The C7–C8 π bond order in 1,4-difluorobenzene from energy bounds alone

1,4-Difluorobenzene, C₆H₄F₂, has the SMILES Fc1ccc(F)cc1, whose order numbers its heavy atoms. It is held planar, with these (y, z) in Å and their images under y → −y and z → −z: F1 (0, −2.72), C2 (0, −1.37), C3 (1.22, −0.70). Hydrogens lie on the outer bisectors, with C–H = 1.09 Å. Ĥ is the Coulomb Hamiltonian of 10 π electrons (48 more are frozen) in 8 orbitals: π₁² π₂² π₃² π₄² π₅² of Hartree–Fock (RHF) in cc-pVDZ, and the 3 virtual π combinations closest to the STO-3G space. Its rounded integrals define a finite-basis problem, not the continuum one. Energies are in mEh, with totals counted from E(RHF) = −428.431 Eh. The Fock levels are π₁ −696 (41% each on F1 and F6), π₂ −691 (44% each on F1 and F6), π₃ −514, π₄ −366, π₅ −342 (27% each on C2 and C5), π₆ 206, π₇ 218 (32% each on C2 and C5) and π₈ 438 (17% each on C2 and C5). Percentages are uncertified weights of orbitals on atoms and, below, of vectors in excitations i → a of the RHF determinant (only the largest are listed).

ψ is the lowest of 320 ¹Ag states (in D₂h), and A is the C7–C8 π bond order, ½(u†v + v†u) summed over spin, for their atomic p_x orbitals u and v, averaged over its D₂h images. Operators are projected on these states. Atomic orbitals are the valence STO-3G functions, projected on the active orbitals and Löwdin-orthogonalized. Enclose ⟨A⟩ in ψ from the concavity of the lowest energy of Ĥ + λA, using a sharp floor under the second level and these trial states, found anew at each λ in fixed orbitals: configuration interaction truncated by excitation rank. Bounds are rounded outwards. Widths are taken from the printed bounds; other table entries, intermediate steps and diagnostics use unrounded values.

As exceptions, the worked example's bounds on ⟨A⟩, its δ, each λ* and ratios quoted in the text come from the printed numbers. The Ritz bound U is rounded up, and Temple's L down.

Shell by shell, RHF gives 2×0.0108 (π₁) − 2×0.0025 (π₂) + 2×0.1599 (π₃) + 2×0.2500 (π₄) − 2×0.0863 (π₅) ≈ 0.664. A's spectrum lies between A₋ = −1 and A₊ = 1. With ψ as a trial state, the lowest ¹Ag level of Ĥ + λ(A − 0.66) obeys E₀(λ) ≤ E₀(0) + λ(⟨A⟩ − 0.66). So ⟨A⟩ is enclosed by a Ritz bound U ≥ E₀(0) and Temple's L = E − σ²/(β − E) ≤ E₀(±λ), where E and σ are a trial state's mean energy and spread. β is the second level (at λ = 0, 29% π₃ → π₇) rounded down, and is proved by an untimed Cholesky factorization after lifting the lowest state. λ is in mEh.

CISDT (124 functions) has U = −65.1. At λ = 200, L = −78.16 − 78.095²/(273 + 78.16) ≈ −95.6, so ⟨A⟩ ≥ 0.66 + (−95.6 + 65.1)/200 ≈ 0.50. At λ = −200, L = −65.41 − 63.712²/(310 + 65.41) ≈ −76.3, so ⟨A⟩ ≤ 0.66 + (−65.1 + 76.3)/200 ≈ 0.72.
λ | E | σ | β | L | ⟨A⟩
−1000 | −163.8 | 69.6 | 211 | −176.8 | ≤ 0.78
−500 | −86.4 | 62.6 | 288 | −96.9 | ≤ 0.73
−200 | −65.4 | 63.7 | 310 | −76.3 | ≤ 0.72
−100 | −63.8 | 65.5 | 311 | −75.3 | ≤ 0.77
−50 | −64.0 | 66.8 | 309 | −76.1 | ≤ 0.88
0 | −65.1 | 68.3 | 306 | −77.8 | –
50 | −67.0 | 70.2 | 302 | −80.4 | ≥ 0.35
100 | −69.8 | 72.3 | 295 | −84.2 | ≥ 0.46
200 | −78.2 | 78.1 | 273 | −95.6 | ≥ 0.50
500 | −137.4 | 118 | 67 | −205.5 | ≥ 0.37
1000 | −550.4 | 217 | −250 | −707.8 | ≥ 0.01

Summed over excited states, the uncertified curvature −E₀″(0) is χ = 2×0.200²/375 (29% π₃ → π₇) + 2×0.0763²/545 (24% π₄ π₅ → π₆ π₇) + 2×0.138²/764 (25% π₄ π₅ → π₆ π₇) + 2×0.110²/859 (19% π₃² → π₆²) + … ≈ 0.000349. If the uncertainty δ = U − L(0) = 12.7 and χ stayed constant, ±λ would give a width of 2δ/λ + χλ, which is least, 0.19, at λ* = √(25.4/0.000349) ≈ 270. Of the actual 0.22, rounding aside, about 50% comes from the errors of L, 34% from curvature and the rest from the error of U. Upper bounds E cannot replace L: doing so at λ = ±20 would claim [0.6271, 0.6337], and miss the true 0.6254.

For each trial space, trying round λ in a range set by λ*, the excitation gap and A's spread, and with the width in units of 0.0384, the distance from RHF's 0.6638 to the uncertified true 0.6254:
trial | dimension | ms each | δ | λ* | best λ tried | lower | upper | width
RHF | 1 | <0.1 | 170 | 990 | 200, −500 | −0.4 | A₊ | 36
CISD | 42 | 0.3 | 15 | 290 | ±200 | 0.49 | 0.74 | 6.5
CISDT | 124 | 0.6 | 13 | 270 | ±200 | 0.50 | 0.72 | 5.7
CISDTQ | 246 | 3 | 0.22 | 36 | ±50 | 0.611 | 0.639 | 0.73
CISDTQ5 | 302 | 4 | 0.21 | 35 | ±50 | 0.611 | 0.638 | 0.70

From CISDT to CISDTQ5, δ shrinks 62-fold and the width 8.1-fold. The RHF value, 0.6638, is first excluded by CISDTQ, and CISDTQ5 proves that correlation in this space lowers ⟨A⟩ by 0.025 to 0.053. Of the uncertified shift, −0.0384, changes of occupation (chiefly π₄ −0.078, π₅ −0.078, π₆ +0.081, π₇ +0.080 and π₈ +0.033) supply −0.0372. The other −0.0012 is off-diagonal, A_pq times the density matrix, with its largest terms from π₃–π₇ (2×0.113×(−0.00353) ≈ −0.00080), π₁–π₃ (2×0.0416×(−0.00941) ≈ −0.00078) and π₂–π₅ (2×0.0147×0.0128 ≈ 0.00038).